Stability against breakup of charges (−1, +3, −1, −2) of masses (10, 3, 3, 1) in a plane

Four point charges move in a continuous plane, with H = Σ pᵢ²/2mᵢ + Σᵢ<ⱼ qᵢqⱼ/rᵢⱼ and ħ = 1. Particles 1 to 4 have charges −1, +3, −1, −2 and masses 10, 3, 3, 1. E is the bottom of the spectrum, at zero total momentum. Labels such as 12 name groups of particles. Is there a bound state, and by how much?

All bounds are rounded outwards (lower ones down, upper ones up), with T and the required −V rounded up. Percentages come from the printed numbers and, except the first trial function's, are rounded down.

By the HVZ theorem the continuum starts at the lowest breakup into two fragments. A trial energy proves binding only against lower bounds on those. A fragment with no attraction counts as 0, and a pair with attraction −g/r and ν = 1/mᵢ + 1/mⱼ has −2g²/ν. Triples are bounded below by a verified local energy (Barta) or by their pairs. Upper bounds come from Gaussians or from their own breakups. Rounded outwards:
12: g = 3, ν = 13/30, energy [−41.539, −41.538]
23: g = 3, ν = 2/3, energy −27
24: g = 6, ν = 4/3, energy −54
123: [−59.775, −59.565], at least 43% below its pair 12
124: [−74.121, −73.715], at least 36% below its pair 24
234: [−62.951, −62.673], at least 16% below its pair 24

The breakups are:
fragments | their charges | energy
124 + 3 | 0, −1 | [−74.121, −73.715]
234 + 1 | 0, −1 | [−62.951, −62.673]
123 + 4 | +1, −2 | [−59.775, −59.565]
13 + 24 | −2, +1 | −54
12 + 34 | +2, −3 | [−41.539, −41.538]
14 + 23 | −3, +2 | −27
134 + 2 | −4, +3 | 0
The lowest is 124 + 3.

A first trial function is exp(−Σ aᵢⱼrᵢⱼ²), with a₁₂ = 65, a₂₃ = 0.21, a₂₄ = 19 and the rest zero. Its kinetic energy is Σaν ≈ (65 × 13/30 + 0.21 × 2/3 + 19 × 4/3) ≈ 53.6. Each ⟨1/r⟩ is √(2π/Ω), where Ω is the pair's resistance in a network of conductances aᵢⱼ: Ω₁₂ = 0.01538, Ω₁₃ = 4.777, Ω₁₄ = 0.06802, Ω₂₃ = 4.762, Ω₂₄ = 0.05263, Ω₃₄ = 4.815. The potential energy is −3 × 20.21 + 1.147 + 2 × 9.611 − 3 × 1.149 − 6 × 10.93 + 2 × 1.142 ≈ −107.0. The total, about −53.4, is 28% short of −74.121.

Sums of such Gaussians, with every aᵢⱼ locally optimized as a random search adds terms, under a growing cap on their widths, give in ball arithmetic the upper bounds U. Margins are relative, and rounded down.
Gaussians | U | margin below −74.121 | below −73.715 (no proof) | seconds
1 | −54.5 | −26.5% | −26.1% | 0.07
3 | −68.5 | −7.59% | −7.08% | 0.2
8 | −72.8 | −1.79% | −1.25% | 0.6
20 | −75.264 | 1.54% | 2.10% | 1.3
60 | −75.905 | 2.40% | 2.97% | 2.9
200 | −75.979 | 2.50% | 3.07% | 11

U first passes −74.121 with 20 Gaussians. The system is bound, by at least 1.85. A separate splitting of H into triples gives E ≥ −79.50, so the binding energy is at most 5.79.

In the last trial state (⟨1/r⟩ is rounded so as to raise the energy, and ⟨r⟩ is uncertified):
pairs | qᵢqⱼ | ⟨1/r⟩ | ⟨r⟩ | ⟨r⟩ of the pair alone
12 | −3 | 25.235 | 0.0827 | 0.0722
13 | +1 | 8.9449 | 0.211 | –
14 | +2 | 9.7209 | 0.178 | –
23 | −3 | 11.471 | 0.203 | 0.111
24 | −6 | 13.759 | 0.157 | 0.111
34 | +2 | 6.1668 | 0.275 | –
Its potential energy is thus V ≤ −151.95, and its kinetic energy is found to be T ≤ 84.300/m₁ + 109.21/m₂ + 18.481/m₃ + 24.987/m₄. For other masses the same state, best dilated, gives E ≤ −V²/(4T). That proves binding if it's below each breakup whose fragments don't have opposite charges, since a 1/r tail binds any that do. For a fragment of three or more, lighter particles keep the lower bound, and ones f times as heavy at worst multiply it by f. For example:
change | T | E ≤ | those breakups ≥ | verdict
m₁ × 0.8 | 78.089 | −73.91 | −74.13 (124 + 3) | undecided
m₁ × 1.25 | 74.295 | −77.69 | −92.66 (124 + 3) | undecided
m₂ × 0.8 | 85.082 | −67.84 | −74.13 (124 + 3) | undecided
m₂ × 1.25 | 68.700 | −84.02 | −92.66 (124 + 3) | undecided
m₃ × 0.8 | 77.521 | −74.45 | −74.13 (124 + 3) | bound
m₃ × 1.25 | 74.749 | −77.22 | −78.69 (1 + 234) | undecided
m₄ × 0.8 | 82.228 | −70.19 | −74.13 (124 + 3) | undecided
m₄ × 1.25 | 70.984 | −81.31 | −92.66 (124 + 3) | undecided
At the original masses it's enough that −V ≥ 150.10 > √(4 × 75.981 × 74.121). The repulsions add up to at most 40.73 and can only raise thresholds, so they could all be 4.5% stronger.